Three electrons on a sphere

Three electrons move on a continuous sphere of radius R = 3 bohr. In units of R and ħ²/mR², and with angular momenta l, H = Σ½lᵢ² + ΣV over three pairs, with V = 3/r along the chord r. E is the lowest level of symmetry ⁴D°.

Bounds are rounded outwards (lower ones down, upper ones up). Gaps come from the printed numbers.

Shells l = 0, 1, 2, 3, … have energies 0, 1, 3, 6, … This symmetry first occurs in the configuration spd, and has 1, 2, 1, 1, 2, 2, 2, … multiplets at kinetic energies 4, 7, 8, 9, 12, 13, 14, … So r ≤ 2 gives E ≥ 4 + 3 × 1.5 = 8.5.

In Legendre polynomials 1/r = ΣPₖ and r = 4/3 − (4/5)P₁ − (4/21)P₂ − (4/45)P₃ − … By exchange symmetry and angular momentum J, that state and the first of some other symmetries have these numbers of pairs.
pair | J | ⟨1/r⟩ = ⟨P₀⟩ + ⟨P₁⟩ + … | ⟨r⟩ | ⁴D° | ⁴P° | ⁴F° | ²D°
sp, antisymmetric | 1 | 1 − 1/3 = 2/3 | 8/5 | 1 | 1 | 1 | 0
sd, antisymmetric | 2 | 1 + 0 − 1/5 = 4/5 | 48/35 | 1 | 1 | 1 | 0
p², antisymmetric | 1 | 1 + 0 − 1/5 = 4/5 | 48/35 | 0 | 0 | 0 | 3/2
p², symmetric | 2 | 1 + 0 + 1/25 = 26/25 | 232/175 | 0 | 0 | 0 | 3/2
pd, antisymmetric | 1 | 1 − 1/15 + 1/5 − 9/35 = 92/105 | 48/35 | 0 | 1 | 0 | 0
pd, antisymmetric | 2 | 1 + 1/5 − 1/5 − 3/35 = 32/35 | 128/105 | 1 | 0 | 0 | 0
pd, antisymmetric | 3 | 1 − 2/5 + 2/35 − 3/245 = 158/245 | 1208/735 | 0 | 0 | 1 | 0
For ⁴D°, first order is 4 + 3 × (0.6667 + 0.8000 + 0.9143), so E ≤ 11.143. Bazley's V ≥ Π(ΠV⁻¹Π)⁻¹Π, with Π projecting on this configuration, puts 1/⟨r⟩ for ⟨1/r⟩, giving 4 + 3 × (0.6250 + 0.7292 + 0.8203) ≈ 10.524, but the untouched levels start at 7, so only that much is proved.

Projecting V + c on all products under a kinetic cut leaves the others above cut − 3c. For example 1/(V + 11.3) ≈ 0.0717 − 0.0110P₁ − 0.00804P₂ − 0.00619P₃ − … Against Rayleigh–Ritz there, relative to the Coulomb shift 6.80:
cut | multiplets | c | lower | upper | gap | time
12 | 5 | 0.3 | 10.748 | 10.851 | 1.5% | 20 ms
19 | 13 | 2.7 | 10.790 | 10.811 | 0.31% | 50 ms
28 | 28 | 5.7 | 10.7984 | 10.8058 | 0.11% | 0.11 s
45 | 60 | 11.3 | 10.8015 | 10.8043 | 0.041% | 0.50 s
At the last cut c = 0 would give 10.7984. Altogether 10.8015 ≤ E ≤ 10.8043. In the trial state's main configurations, the projected (and trial) state has weight 0.944 (0.944) in spd, 0.022 (0.022) in pd², 0.019 (0.019) in sdf, 0.012 (0.012) in p²f and 0.002 (0.002) in pdg, and its pairs average P₁ ≈ −0.151 (−0.152), P₂ ≈ −0.127 (−0.128) and P₃ ≈ −0.007 (−0.007).

The same method encloses those other symmetries' lowest levels.
symmetry | first in | first order | lowest level | against E
⁴P° | spd | 4 + 3 × (0.6667 + 0.8000 + 0.8762) ≈ 11.029 | [10.7498, 10.7541] | 0.0474 to 0.0545 below
⁴F° | spd | 4 + 3 × (0.6667 + 0.8000 + 0.6449) ≈ 10.335 | [10.1473, 10.1485] | 0.6530 to 0.6570 below
²D° | p³ | 3 + 3 × (1.2000 + 1.5600) ≈ 11.280 | [9.5858, 9.5891] | 1.2124 to 1.2185 below